An off-centre donor in a parabolic wire

The confinement has ω_x = 1 and ω_y = 1. In effective atomic units and without spin, H = ½p² + ½(x − 3)² + ½y² − 1/r. Enclose E, the lowest level with even parity under y → −y and even parity under z → −z, in the 3D continuum.

Bounds, including intermediate ones, are rounded outwards (lower ones down, upper ones up), and each ε up to which W ≥ 0 is proved is rounded down. Gaps and percentages come from the printed numbers.

Expanded, H = H₀ − 1/r with H₀ = ½p² + ½ρ² − 3x + 4.5, where ρ² = x² + y². Its normal modes have Ω = 1 along x; Ω = 1 along y, and motion along z is free. So its spectrum in the sector starts at E₀ = 1.

Dropping the harmonic terms leaves the Coulomb level n = 1, so E ≥ −1/2. Giving 0.36p² to the attraction puts its level n = 1 at −0.5/0.72. Then H₀ − 0.36p² starts at 1·√0.28 ≥ 0.5291. Together, E ≥ −0.1654. From above, the trial function e^(−λr) with nℓ, abs(m) = 1s, 0 has ⟨H⟩ = 0.5λ² − λ + 4.5 + 1/λ², and λ = 1.5 gives E ≤ 4.5695.

To prove E ≥ ε, show that H − ε has no negative eigenvalue. For a share t of the kinetic energy, write H − ε = [t(p² + λ²)/2 − 1/r] + W. The bracket is diagonal in the Sturmians, which are Coulomb functions with the common exponent λ and ⟨1/r⟩ = 1. Its entries are tλn − 1, with n = radial nodes + ℓ + 1, so only the first few are negative. If W ≥ 0, then W ≥ WP(PWP)⁻¹PW for any projector P (Aronszajn), and with P on a few Sturmians that leaves a finite matrix. For one function φ, with w = ⟨s, Wφ⟩ on each Sturmian s, the determinant changes sign, so that one negative eigenvalue is lifted, if ⟨φ, Wφ⟩ + Σw²/(tλn − 1) < 0. Sturmians left out of a table have w = 0.

Take t = 0.34, λ = 1.8 and ε = 0.26. Then H₀ − 0.17p² starts at 1·√0.66 ≥ 0.81240. That is at least ε + tλ²/2 = 0.8108, so W ≥ 0. For the single Sturmian φ with nℓ, abs(m) = 1s, 0,
  Wφ = [1.188/r + 2.62 + ½ρ² − 3x]φ.
The table has each operator's element between s and φ at λ = 1. By scaling, w is their sum with the weights 2.62/1.8 ≈ 1.4556, 0.5/1.8³ ≈ 0.085734 and −3/1.8² ≈ −0.92593, plus 1.188 for s = φ.
s (nℓ, abs(m)) | overlap | ρ² | x | w | tλn − 1 | w²/(tλn − 1)
1s, 0 | 1 | 2 | 0 | 2.815 | −0.388 | −20.42
2s, 0 | −√2/2 | −3√2 | 0 | −1.393 | 0.224 | 8.663
2p, 1 | 0 | 0 | −√2 | 1.309 | 0.224 | 7.649
3s, 0 | 0 | 2√3 | 0 | 0.2970 | 0.836 | 0.1055
3p, 1 | 0 | 0 | √2/2 | −0.6547 | 0.836 | 0.5127
3d, 0 | 0 | −√6 | 0 | −0.2100 | 0.836 | 0.05275
4s, 0 | 0 | −1 | 0 | −0.08573 | 1.448 | 0.0051
4d, 0 | 0 | 1 | 0 | 0.08573 | 1.448 | 0.0051
The last column and ⟨φ, Wφ⟩ = 2.815 add up to −0.61 < 0. That lifts the bracket's only negative entry, so E ≥ 0.26.

Now P takes all Sturmians with n ≤ N. The upper bound is Rayleigh–Ritz's in the same shells, with its own λ, and both are checked in interval arithmetic.
N | functions | λ | t | lower | upper | gap/binding | seconds, given λ
1 | 1 | 1.8 | 0.34 | 0.26 | 4.6 | 16 | 0.04
2 | 3 | 1.8 | 0.23 | 0.50 | 2.7 | 8.2 | 0.03
3 | 7 | 1.8 | 0.17 | 0.63 | 1.64 | 3.8 | 0.03
5 | 22 | 1.8 | 0.144 | 0.687 | 0.97 | 1.1 | 0.06
7 | 50 | 1.8 | 0.137 | 0.706 | 0.796 | 0.34 | 0.07
10 | 125 | 2 | 0.111 | 0.717 | 0.744 | 0.10 | 0.2
14 | 308 | 2.5 | 0.074 | 0.7289 | 0.7337 | 0.018 | 0.5
17 | 525 | 3 | 0.053 | 0.7314 | 0.7328 | 0.0052 | 2
The binding energy obeys 0.2672 ≤ E₀ − E ≤ 0.2686, and relative gaps use its lower end. The earlier lower bounds fall short of the best upper one by 461% (free atom), 336% (shared kinetic energy) and 177% (one-function projection).

Keeping only the lowest angular momenta, at N = 14 and the same λ, with t searched afresh:
max ℓ | its weight in ψ at N = 17 (uncertified) | lower | upper
0 | 0.1729 | 0.23 | 4.6
1 | 0.3229 | 0.48 | 2.6
2 | 0.2325 | 0.59 | 1.46
3 | 0.1312 | 0.665 | 1.05
4 | 0.0729 | 0.687 | 0.88

At N = 14 and λ = 2.5, a small t leaves more Sturmians with tλn < 1, and a large t makes W ≥ 0 fail sooner:
t | 1/(tλ) | W ≥ 0 is proved up to ε = | lower
0.007 | 57.1 | 0.9746 | none found
0.02 | 20.0 | 0.9274 | none found
0.04 | 10.0 | 0.8547 | 0.693
0.074 | 5.41 | 0.7310 | 0.7289
0.14 | 2.86 | 0.4898 | 0.489

The best Ritz function's moments (uncertified), with the first trial's in brackets, are ⟨1/r⟩ ≈ 0.304 (1.50), ⟨x²⟩ ≈ 9.00 (0.444), ⟨y²⟩ ≈ 0.493 (0.444), ⟨z²⟩ ≈ 4.00 (0.444) and ⟨x⟩ ≈ 2.91 (0).

Other levels, bounded the same way:
sector | level | lower | upper | level − E ≥ | ≤
odd in y, even in z | 1 | 1.7409 | 1.7504 | 1.0081 | 1.0190

Varying the offset, which leaves E₀ the same:
offset | binding at least | at most
0.3 | 0.99850 | 0.99851
1.8 | 0.46365 | 0.46382
3 | 0.2672 | 0.2686